A donor beside a square quantum well in a magnetic field

An electron between hard walls at z = 0 and 0.75 has H = ½(p + A)² − 1/r, with r measured from z = −0.1875 on the axis, and A = 0.25(−y, x), in effective atomic units. In the continuum, enclose E, the lowest level with L_z = −1, measured from (8/9)π² + 0.25.

Bounds are rounded outwards (lower ones down, upper ones up), with the costs Δ rounded down, and θ and the lowest K up. Percentages come from the printed bounds, and the one after “at most” is rounded up.

With ρ the distance in the plane, 1/r ≤ 1/ρ, and dropping the diamagnetic term gives the two-dimensional level n = 3/2, E ≥ −2/9 − 0.5, the last term being B(L_z − 1)/2.

Subband n is sin(nπz/0.75). The next six subbands, 2, 3, 4, 5, 6 and 7, cost 3, 8, 15, 24, 35 and 48 times (8/9)π² more than the lowest, or at least Δ = 26.3, 70.1, 131, 210, 307 and 421. Hydrogen's ground state and the diamagnetic inequality give ⟨1/r⟩ ≤ √(2⟨K⟩) for the whole kinetic energy K. The ratio of that bound to K's excess over the threshold falls as K grows. So in the higher subbands it is greatest at their lowest K, about 35.4, where it's √70.8/26.3 ≤ θ = 0.32. So 0.68Δ is left after the attraction. Let V(ρ) be the elements of 1/r from the lowest subband, with V₁ the diagonal one. Keeping that subband alone, the planar well of depth V₁ bounds E from above. Completing a square with each higher subband's remaining cost gives the deeper well W = V₁ + ΣV²/(0.68Δ), which bounds it from below. The table shows three of the V. Its W sums five, unrounded, and charges the rest of the variance to the sixth Δ.
ρ | 1/ρ | V₁ | V to 2 | V to 3 | V to 4 | variance of 1/r | W | 1.24/ρ − 0.26 + 0.03125ρ²
0.03 | 33.3 | 1.90 | 0.49 | 0.15 | 0.089 | 0.28 | 1.91 | 41.1
0.05 | 20.0 | 1.89 | 0.49 | 0.15 | 0.086 | 0.27 | 1.90 | 24.5
0.09 | 11.1 | 1.87 | 0.47 | 0.14 | 0.079 | 0.25 | 1.88 | 13.5
0.2 | 5.00 | 1.75 | 0.39 | 0.093 | 0.052 | 0.16 | 1.76 | 5.94
0.3 | 3.33 | 1.62 | 0.31 | 0.056 | 0.032 | 0.098 | 1.62 | 3.88
0.5 | 2.00 | 1.34 | 0.18 | 0.015 | 0.012 | 0.031 | 1.34 | 2.23
0.9 | 1.11 | 0.941 | 0.062 | −0.0017 | 0.0038 | 0.0038 | 0.941 | 1.14
2 | 0.500 | 0.481 | 0.0084 | −9.2e-4 | 6.0e-4 | 7.1e-5 | 0.481 | 0.485
3 | 0.333 | 0.327 | 0.0027 | −3.4e-4 | 2.0e-4 | 7.2e-6 | 0.327 | 0.435
5 | 0.200 | 0.199 | 6.0e-4 | −8.1e-5 | 4.7e-5 | 3.6e-7 | 0.199 | 0.769
The last column is proved to exceed W, so E ≥ −0.5 + 0.26 − 1.24²/(2·1.5²) ≥ −0.582. The mean squared separation along z is 0.5625·(31/48 − 0.5/π²) ≈ 0.3348, so far out V₁ ≈ 1/ρ − 0.167/ρ³.

Fine staircases put V₁'s level between −0.469066 and −0.468966, so E ≤ −0.468966. All the V² add up to the variance of 1/r in the lowest subband, so W's sum can stop after a few terms, with the remainder charged to the next Δ:
terms | next Δ | lower | gap/binding | seconds
0 | 26.3 | −0.469135 | 0.036% | 0.5
1 | 70.1 | −0.469134 | 0.036% | 0.5
2 | 131 | −0.469134 | 0.036% | 0.4
3 | 210 | −0.469134 | 0.036% | 0.5
5 | 421 | −0.469134 | 0.036% | 0.4
So one subband misses at most 0.036% of the binding energy, which is taken at the upper bound. The staircases' own error is 60% of the last gap.

The one-subband state has ⟨ρ⟩ ≈ 2.13 and ⟨V₁⟩ ≈ 0.523, and ⟨V²⟩/Δ is 0.0012/26.3 ≈ 4.6e-5 for 2, 1.3e-5/70.1 ≈ 1.9e-7 for 3, 7.1e-6/131 ≈ 5.4e-8 for 4, 4.9e-7/210 ≈ 2.3e-9 for 5 and 5.2e-7/307 ≈ 1.7e-9 for 6 (uncertified).

Scaling the whole geometry, with each E measured from its own subband:
width | θ | lower | upper | gap/binding
0.225 | 0.096 | −0.517604 | −0.517488 | 0.022%
0.45 | 0.2 | −0.498304 | −0.498183 | 0.024%
0.6 | 0.26 | −0.483831 | −0.483694 | 0.028%
0.75 | 0.32 | −0.469134 | −0.468966 | 0.036%
0.9 | 0.39 | −0.454640 | −0.454419 | 0.049%